Flux 0 or π in the infinite-U Hubbard model on the chain of linked squares

Spin-½ electrons move on an infinite one-dimensional lattice with sites A, B, C and D in each cell, and the operators c are projected so that no site is doubly occupied. Each cell's bonds, with the far end's cell offset in brackets, are of two types:
  α (in squares): A–B, A–C, B–D, C–D, with t = 1
  β (links): D–A(1), with t = 1.5
Coordination numbers are 3 for A and D, and 2 for B and C.

  H = −Σ_bonds t T_ij,

with T_ij = Σ_σ (c†_iσ c_jσ + h.c.) and n_i = n_i↑ + n_i↓. In a second model t has the opposite sign on C–D, in every cell. Which has the lower ground-state energy per site e, at n = 1/8, 1/4, 1/2, 5/8 and 3/4 electrons per site?

Bounds are rounded outwards (lower ones down, upper ones up). Gaps come from the printed numbers.

Only the product of signs around a ring matters. The mean diagonal element of the k-th power of the matrix −t_ij sums closed walks of k steps. For k = 2 to 6 it is 3.125, 0, 19.53125, 0 and 135.5703125 in the first model, and 3.125, 0, 15.53125, 0 and 84.5703125 in the second, so rings of four sites tell them apart.

Lower bounds come from Anderson's argument. In a symmetry-averaged state equivalent terms have equal means, so one cell of H − μ Σ n_i has the same mean as any cluster operator h with the same total coefficient for each type of term. That mean is at least the lowest level of h over all particle numbers. The equivalent sites are A ~ D and B ~ C. In the second model the symmetries may change signs of c, so within a type a hopping on a reversed bond counts with a minus sign. The coefficients are optimized on the sites A0 B0 C0 D0 A1, and then on A0 B0 C0 D0 A1 B1 C1 D1 A2, there with T_ij and S_i·S_j allowed on further pairs (S_i the spin at i), in 4 s a point. Sites are named by position, so B1 is site B of cell 1. Upper bounds are from matrix-product states of bond dimension up to 56. The gap between the two is given relative to the energy that the upper bound gains over uncorrelated sites, filled at random. These have energy 0.

For the first model at n = 1/2, with sites numbered from 1 as listed, the coefficients on five sites, at μ = 0.16, round to
  h = −0.91(T_12 + T_13)/2 − 3.09(T_24 + T_34)/2 − 1.5 T_45 − 0.17 n_1 − 0.12 n_4 − 0.03 n_5 − 0.32(n_2 + n_3)/2.
With 0, 1, 2, … electrons the lowest levels are about 0.00, −2.83, −3.737, −3.736, −3.22, −0.64. The proved minimum gives e ≥ [−3.7367 + 0.16 × 2]/4 ≥ −0.8542.

For the second, the coefficients on five sites, at μ = −0.32, round to
  h = −0.4 T_12 − 0.4 T_13 − 1.6 T_24 + 1.6 T_34 − 1.5 T_45 + 0.37 n_1 + 0.24 n_4 + 0.03 n_5 + 0.32 n_2 + 0.32 n_3.
The levels are about 0.00, −2.48, −2.704, −2.701, −1.71, 1.28. The proved minimum gives e ≥ [−2.7041 − 0.32 × 2]/4 ≥ −0.8361. A separate certificate, not shown, has less rounded coefficients, and its own minimum over all particle numbers gives −0.8356.

The table's other lower bounds, including all those on 9 sites, come from separate certificates that are not shown. Unless stated otherwise, what follows uses the better lower bound in each row.
n | model | lower bound, 5 sites | lower bound, 9 sites | upper bound | gap
1/8 | first | −0.3608 | −0.3543 | −0.3452 | 2.6%
1/8 | second | −0.2939 | −0.2939 | −0.2938 | 0.034%
1/4 | first | −0.6550 | −0.6261 | −0.6104 | 2.6%
1/4 | second | −0.5878 | −0.5878 | −0.5876 | 0.034%
1/2 | first | −0.8542 | −0.8191 | −0.8104 | 1.1%
1/2 | second | −0.8356 | −0.8071 | −0.8047 | 0.30%
5/8 | first | −0.8044 | −0.7505 | −0.7341 | 2.2%
5/8 | second | −0.8274 | −0.7565 | −0.7395 | 2.3%
3/4 | first | −0.6483 | −0.6129 | −0.5973 | 2.6%
3/4 | second | −0.6454 | −0.6154 | −0.6044 | 1.8%

The second energy minus the first lies, at
  n = 1/8: between −0.2939 + 0.3452 = 0.0513 and −0.2938 + 0.3543 = 0.0605, so the first model is lower.
  n = 1/4: between −0.5878 + 0.6104 = 0.0226 and −0.5876 + 0.6261 = 0.0385, so the first model is lower.
  n = 1/2: between −0.8071 + 0.8104 = 0.0033 and −0.8047 + 0.8191 = 0.0144, so the first model is lower.
  n = 5/8: between −0.7565 + 0.7341 = −0.0224 and −0.7395 + 0.7505 = 0.011, so these bounds do not decide. The trial energies differ by −0.0054.
  n = 3/4: between −0.6154 + 0.5973 = −0.0181 and −0.6044 + 0.6129 = 0.0085, so these bounds do not decide. The trial energies differ by −0.0071.
The 5-site bounds already decide n = 1/8 and 1/4.